Lowest level of a dodecomino with free, repulsive and attractive walls

· · · A · ·
· · · B C D
E F G H I ·
· J K L · ·

In the union of these 12 unit squares, a particle has the energy ∫|∇ψ|² + ∮αψ², so that ∂ψ/∂n + αψ = 0 on the boundary. Here α = −2 along the bottom of JKL and the top of CD; α = 5 along the bottom of E, the top of EFG and the right of A; and α = 0 (free, or Neumann) on every other wall. Bound the lowest eigenvalue λ, in the continuum, and decide its sign. How does λ respond to a change of one wall?

Bounds are rounded outwards (lower ones down, upper ones up). Gaps come from the printed numbers.

A constant ψ gives λ ≤ (5×5 − 2×5)/12 = 5/4. Along a straight run of squares, the energy per unit probability is at least the lowest level of an interval with the same length and end coefficients.

direction | runs | length | α at the ends | level ≥
along x | A | 1 | 0, 5 | 1.7261
along x | BCD, JKL | 3 | 0, 0 | 0
along x | EFGHI | 5 | 0, 0 | 0
along y | ABHL | 4 | −2, 0 | −4.0001
along y | CI | 2 | −2, 0 | −4.0054
along y | D | 1 | −2, 0 | −4.2657
along y | E | 1 | 5, 5 | 5.2187
along y | FJ, GK | 2 | −2, 5 | −3.9977

No square's two runs are cheaper than D's, so slicing gives λ ≥ −4.2657.

From above, try a piecewise bilinear ψ with these corner values:

 ·  ·  ·  0  0  ·  ·
 ·  ·  ·  0  0  0  0
 0  0  0  0  0  0  0
 0  1  2  2  1  0  ·
 · 17 17 17 17  ·  ·

Summed over A to L, ∫|∇ψ|² = (0 + 0 + 0 + 0 + 4 + 16 + 24 + 16 + 4 + 1444 + 1350 + 1444)/6 = 717 and ∫ψ² = (0 + 0 + 0 + 0 + 4 + 28 + 48 + 28 + 4 + 3802 + 3924 + 3802)/36 = 970/3. The integral of ψ² is 867 where α = −2 and 1/3 where α = 5. So λ ≤ −1523/485 ≤ −3.140.

Hersch's method gives each shared edge its own number p, and adds p∫ψ² over that edge to the energy on one side and −p∫ψ² on the other, which changes nothing in total. Each square then separates into intervals with these Robin coefficients at their ends (α at walls), and λ is at least the lowest square's level. The table gives each interval's two coefficients and its ground state, with rounded constants and coordinates measured within the square, and adds up the exact levels, each rounded down.

square | x ends: ground state | y ends: ground state | level ≥
A | (0, 5): cos(1.31x) | (−2.35, 0): cosh(2.39(1−y)) | 1.7261 − 5.7112 = −3.9851
B | (0, −1.358): cosh(1.50x) | (−1.371, 2.35): sinh(1.32(1−y) + 0.63) | −2.2508 − 1.7334 = −3.9842
C | (1.358, −0.31): sin(0.679x + 0.46) | (−0.599, −2): cosh(2.11y − 0.29) | 0.4608 − 4.4463 = −3.9855
D | (0.31, 0): cos(0.530(1−x)) | (0, −2): cosh(2.07y) | 0.2804 − 4.2657 = −3.9853
E | (0, −3.019): cosh(3.03x) | (5, 5): sin(2.28y + 0.43) | −9.1994 + 5.2187 = −3.9807
F | (3.019, 0.117): sin(1.27x + 0.40) | (−2.378, 5): sinh(2.36(1−y) + 0.51) | 1.6025 − 5.5836 = −3.9811
G | (−0.117, −0.135): cosh(0.507x − 0.23) | (−1.967, 5): sinh(1.93(1−y) + 0.41) | −0.2575 − 3.7276 = −3.9851
H | (0.135, 2.056): sin(1.17(1−x) + 0.52) | (−2.301, 1.371): cosh(2.31(1−y) + 0.68) | 1.3662 − 5.3480 = −3.9818
I | (−2.056, 0): cosh(2.12(1−x)) | (0, 0.599): cos(0.705y) | −4.4798 + 0.4964 = −3.9834
J | (0, −0.011): cosh(0.105x) | (−2, 2.378): sinh(1.99(1−y) + 1.2) | −0.0111 − 3.9740 = −3.9851
K | (0.011, 0.006): cos(0.130x − 0.084) | (−2, 1.967): cosh(2.00(1−y) + 2.4) | 0.0169 − 4.0025 = −3.9856
L | (−0.006, 0): cosh(0.0775(1−x)) | (−2, 2.301): sinh(1.99(1−y) + 1.3) | −0.0061 − 3.9790 = −3.9851

Hence λ ≥ −3.9856, set by K. Subdividing tightens this. Each row below uses the optimal p on its grid for the lower bound, and Rayleigh–Ritz with piecewise biquadratic functions for the upper one. The best trial state's kinetic energy is 4.10. Graded parts grow as 1:3:5:… from both ends.

parts per side | numbers p | functions | lower | upper | gap/kinetic energy | time
1 | 14 | 69 | −3.9852 | −3.9090 | 1.9% | 9 ms
2 equal | 76 | 233 | −3.9819 | −3.9696 | 0.30% | 20 ms
4 graded | 344 | 849 | −3.9786 | −3.9755 | 0.076% | 50 ms
8 graded | 1456 | 3233 | −3.97741 | −3.97680 | 0.015% | 0.3 s
16 graded | 5984 | 12609 | −3.97708 | −3.97692 | 0.0039% | 0.7 s

The attraction pulls λ below zero, which the bilinear trial state is the first to prove.

With a single wall changed, the same two methods give these enclosures of λ, for seven of the 14 walls.

wall | α | lower | upper
top of CD | −2 → 0 | −3.978 | −3.976
bottom of JKL | −2 → 0 | −3.708 | −3.706
top of EFG | 5 → 0 | −3.982 | −3.980
bottom of E | 5 → 0 | −3.981 | −3.980
right of A | 5 → 0 | −3.978 | −3.976
right of D | 0 → ∞ | −3.978 | −3.976
bottom of D | 0 → ∞ | −3.978 | −3.976